Masses 1, 1, 4, 5 and 10 with charges 3, 3, 1, 1 and 3 in a 2D trap, at coupling 0.5

In the 2D continuum (ħ = 1), with no exchange symmetry imposed,
H = p₁²/2 + p₂²/2 + p₃²/8 + p₄²/10 + p₅²/20 + 3r₁²/2 + 3r₂²/2 + r₃²/2 + r₄²/2 + 3r₅²/2 + 4.5/r₁₂ + 1.5/r₁₃ + 1.5/r₁₄ + 4.5/r₁₅ + 1.5/r₂₃ + 1.5/r₂₄ + 4.5/r₂₅ + 0.5/r₃₄ + 1.5/r₃₅ + 1.5/r₄₅.
Bound the lowest energy E.

Final and intermediate bounds are rounded outwards (lower ones down, upper ones up), with their coefficients rounded in the safe direction. The gap comes from the printed bounds.

1. No repulsion. Dropping the positive repulsion leaves independent oscillators, so E ≥ (√3 + √3 + 1/2 + √5/5 + √30/10) ≥ 4.95.

2. Tangents. By convexity in r², g/r ≥ 3g/(2d) − gr²/(2d³):
d = 1.9: 4.5/r₁₂ ≥ 3.552 − 0.657r₁₂²/2
d = 1.8: 1.5/r₁₃ ≥ 1.25 − 0.258r₁₃²/2
d = 2: 1.5/r₁₄ ≥ 1.125 − 0.188r₁₄²/2
d = 1.8: 4.5/r₁₅ ≥ 3.75 − 0.772r₁₅²/2
d = 1.8: 1.5/r₂₃ ≥ 1.25 − 0.258r₂₃²/2
d = 1.8: 1.5/r₂₄ ≥ 1.25 − 0.258r₂₄²/2
d = 1.8: 4.5/r₂₅ ≥ 3.75 − 0.772r₂₅²/2
d = 2: 0.5/r₃₄ ≥ 0.375 − 0.063r₃₄²/2
d = 1.8: 1.5/r₃₅ ≥ 1.25 − 0.258r₃₅²/2
d = 1.8: 1.5/r₄₅ ≥ 1.25 − 0.258r₄₅²/2
The potential is then at least 18.802 + Σ Kᵢⱼrᵢ·rⱼ/2, with K = [1.125, 0.657, 0.258, 0.188, 0.772; 0.657, 1.055, 0.258, 0.258, 0.772; 0.258, 0.258, 0.163, 0.063, 0.258; 0.188, 0.258, 0.063, 0.233, 0.258; 0.772, 0.772, 0.258, 0.258, 0.94].

3. A sum of squares. For symmetric B and the mass matrix M, Σ ‖(∇ⱼ + (Br)ⱼ)ψ‖²/(2mⱼ) ≥ 0 says that the kinetic energy plus r·BM⁻¹Br/2 is at least Σ Bᵢᵢ/mᵢ. B = [0.98, 0.32, 0.17, 0.1, 0.5; 0.32, 0.94, 0.18, 0.19, 0.52; 0.17, 0.18, 0.56, 0.02, 0.25; 0.1, 0.19, 0.02, 0.89, 0.3; 0.5, 0.52, 0.25, 0.3, 1.92] leaves
K − BM⁻¹B = [0.027975, 0.00515, −0.0029, −0.00445, 0.002975; 0.00515, 0.02664, −0.00456, −0.00292, 0.00071; −0.0029, −0.00456, 0.01697, −0.00206, −0.0048; −0.00445, −0.00292, −0.00206, 0.01938, −0.00305; 0.002975, 0.00071, −0.0048, −0.00305, 0.017335],
which is diagonally dominant, hence nonnegative. Dropping it, E ≥ 18.802 + (0.98 + 0.94 + 0.56/4 + 0.89/5 + 1.92/10) ≥ 21.23.

4. A Gaussian trial state. In exp(−r·Cr/20), ⟨pᵢ²⟩ = Cᵢᵢ/10, and each Cartesian component has the covariance 5C⁻¹. A component of rᵢⱼ has the variance σ² = 5(C⁻¹ᵢᵢ + C⁻¹ⱼⱼ − 2C⁻¹ᵢⱼ), and ⟨1/rᵢⱼ⟩ = √(π/2)/σ. Take C = [8, 5, 1, 1, 6; 5, 8, 2, 1, 5; 1, 2, 9, 0, 1; 1, 1, 0, 11, 4; 6, 5, 1, 4, 17], whose leading minors are 8, 39, 331, 3588, 40409, with C⁻¹ = [9477, −4747, 228, 310, −2035; −4747, 8893, −1355, −70, −844; 228, −1355, 4764, 97, 15; 310, −70, 97, 4031, −1043; −2035, −844, 15, −1043, 3588]/40409.
Kinetic energy: 0.05(8 + 8 + 9/4 + 11/5 + 17/10) ≤ 1.108
Trap: 5(3·9477 + 3·8893 + 4764 + 4031 + 3·3588)/40409 ≤ 9.240
Repulsion: √(4040.9π)·(4.5/√27864 + 1.5/√13785 + 1.5/√12888 + 4.5/√17135 + 1.5/√16367 + 1.5/√13064 + 4.5/√14169 + 0.5/√8601 + 1.5/√8322 + 1.5/√9705) ≤ 21.074
So E ≤ 1.108 + 9.240 + 21.074 ≤ 31.43.

Result: 21.23 ≤ E ≤ 31.43. The gap is 38.5% of the trial energy's rise above step 1, 26.48.